The dipole moment μ_z of quadricyclane from density matrices under an energy cap

Quadricyclane, C₇H₈, has the SMILES C1C2C3C2C2C1C32, whose order numbers its heavy atoms. The conformer taken has these (x, y, z) in Å and their images under x → −x and y → −y: C1 (0, 0, −1.48), C2 (0, −1.15, −0.48), C3 (−0.76, −0.78, 0.78), H on C1 (−0.89, 0, −2.12), H on C2 (0, −2.19, −0.81), H on C3 (−1.45, −1.43, 1.30). Ĥ is the Coulomb Hamiltonian of 8 electrons (42 more are frozen) in 6 orbitals: 10a₁² 5b₁² 3a₂² 7b₂² of Hartree–Fock (RHF) in cc-pVDZ, and the span of their 2 most occupied MP2 natural virtuals. Its rounded integrals define a finite-basis problem, not the continuum one. Energies are in mEh, with totals counted from E(RHF) = −269.637 Eh. The Fock levels are 10a₁ −436, 5b₁ −397, 3a₂ −388, 7b₂ −332, 6b₁ 368 and 4a₂ 504. Percentages are uncertified weights of vectors in excitations i → a of the RHF determinant (only the largest are listed).

ψ is the lowest of 33 ¹A₁ states (in C₂v), and A is the dipole moment μ_z, Σqz over all charges q, about the centre of nuclear charge (in D). Operators are projected on these states. Enclose ⟨A⟩ in ψ by semidefinite programs over the 117 elements of the one- and two-electron density matrices, given the electron number N, the spin S and an upper bound U on the energy. Bounds are rounded outwards. Widths are taken from the printed bounds; other table entries, intermediate steps and diagnostics use unrounded values.

The one-electron matrix of A has the rounded eigenvalues −3.46, −3.35, −2.55, −0.53, 1.09, 1.92, and the frozen electrons add 6.76. Filling the unrounded ones from either end with 4 pairs gives A₋ = −13.1 ≤ A ≤ A₊ = 6.7. Shell by shell, RHF gives 6.762 (frozen electrons) − 2×0.534 (10a₁) + 2×0.144 (5b₁) − 2×0.434 (3a₂) − 2×2.549 (7b₂) ≈ 0.02. Every state has ⟨O†O⟩ ≥ 0 for O ~ aa (D), a†a† (Q) and a†a (G), and ⟨O†O + OO†⟩ ≥ 0 for aaa (T1) and a†aa (T2). For O ~ a†a that keep its spin and spatial symmetry, the eigenstate ψ also obeys 2 Brillouin equations ⟨[Ĥ, O]⟩ = 0 (B) and, being the lowest, stability, ⟨[O†, [Ĥ, O]]⟩ ≥ 0 (St). So ⟨A⟩ lies between the extremes of A over all density matrices that pass these tests and have ⟨Ĥ⟩ ≤ U; no gap is needed. With U = −19.21, from full CI, verified dual solutions give these intervals, whose widths are in units of 0.0200, the distance from RHF's 0.0179 to the uncertified true −0.0021:
conditions | largest block | seconds | energy ≥ | ⟨A⟩ | width
D and occupations ≤ 2 | 8 | 0.069 | −1231 | [−13.1, 6.7] | 990
DQ | 8 | 0.081 | −38 | [−1.6, 1.5] | 160
DQG | 10 | 0.16 | −19.52 | [−0.21, 0.20] | 20
DQG + B | 10 | 0.14 | −19.52 | [−0.031, 0.016] | 2.4
DQG + T1 + T2 | 56 | 1.1 | −19.223 | [−0.041, 0.037] | 3.9
DQG + T1 + T2 + B | 56 | 1.1 | −19.223 | [−0.0065, 0.0022] | 0.43

B removes 89% of the DQG width. It cannot raise the energy bound, since the relaxed set is closed under orbital rotations. T1 and T2 take the distance from that bound to U from 0.31 to 0.013, for which a square-root law predicts a width of 0.41×√(0.013/0.31) ≈ 0.084; it is 0.078. Keeping occupations between 0 and 2, DQG + B gives [−0.041, 0.023] without D, [−0.12, 0.06] without Q and [−0.34, 0.12] without G.

On states of this N and S, with the squares O†O sorted by O's spin, the DQG certificates read, with rounded multipliers, A + 0.21 ⪰ 0.329(U − Ĥ) + squares, whose mean in ψ includes 65% from singlet G, 14% from triplet G and 7.2% from singlet Q; and 0.20 − A ⪰ 0.325(U − Ĥ) + squares, whose mean in ψ includes 66% from singlet G, 12% from triplet G and 7.5% from singlet D. DQG's extreme one-electron density matrices (uncertified) differ most in:
element | of A | at the minimum | in ψ | at the maximum
5b₁–6b₁ | 2.49 | −0.027 | −0.001 | 0.023
3a₂–4a₂ | 2.15 | −0.015 | 0.001 | 0.019
5b₁ | 0.14 | 1.994 | 1.994 | 1.994
3a₂ | −0.43 | 1.993 | 1.994 | 1.994
The minimum has |⟨[Ĥ, O]⟩| = 30 for the rotation of 5b₁ into 6b₁, and a violated doublet T2 condition, led by a†(6b₁) a(4a₂) a(7b₂). The maximum has |⟨[Ĥ, O]⟩| = 30 for the rotation of 5b₁ into 6b₁, and a violated doublet T2 condition, led by a†(6b₁) a(4a₂) a(7b₂).

Looser caps give these intervals, beside the extremes over genuine states under the same cap:
cap U | all ¹A₁ states (uncertified) | DQG | DQG + B | DQG + B + St
none | – | [−13.1, 6.7] | [−8.6, 2.1] | [−5.2, 2.1]
0 (RHF) | [−1.6, 1.5] | [−1.7, 1.6] | [−0.25, 0.17] | [−0.25, 0.17]
−19.0 (CISD) | [−0.17, 0.17] | [−0.27, 0.25] | [−0.038, 0.023] | [−0.038, 0.023]
−19.21 (full CI) | [−0.036, 0.032] | [−0.21, 0.20] | [−0.031, 0.016] | [−0.031, 0.016]

Under the RHF, CISD and full CI caps, DQG + B gives a narrower interval than perfect knowledge of which density matrices belong to states would. With no cap, B and St leave 37% of DQG's interval, and B alone 54%. The RHF value, 0.01786, is first excluded by DQG + B, and DQG + T1 + T2 + B proves that correlation in this space lowers ⟨A⟩ by 0.0156 to 0.0244 D. The sign of ⟨A⟩ is left open.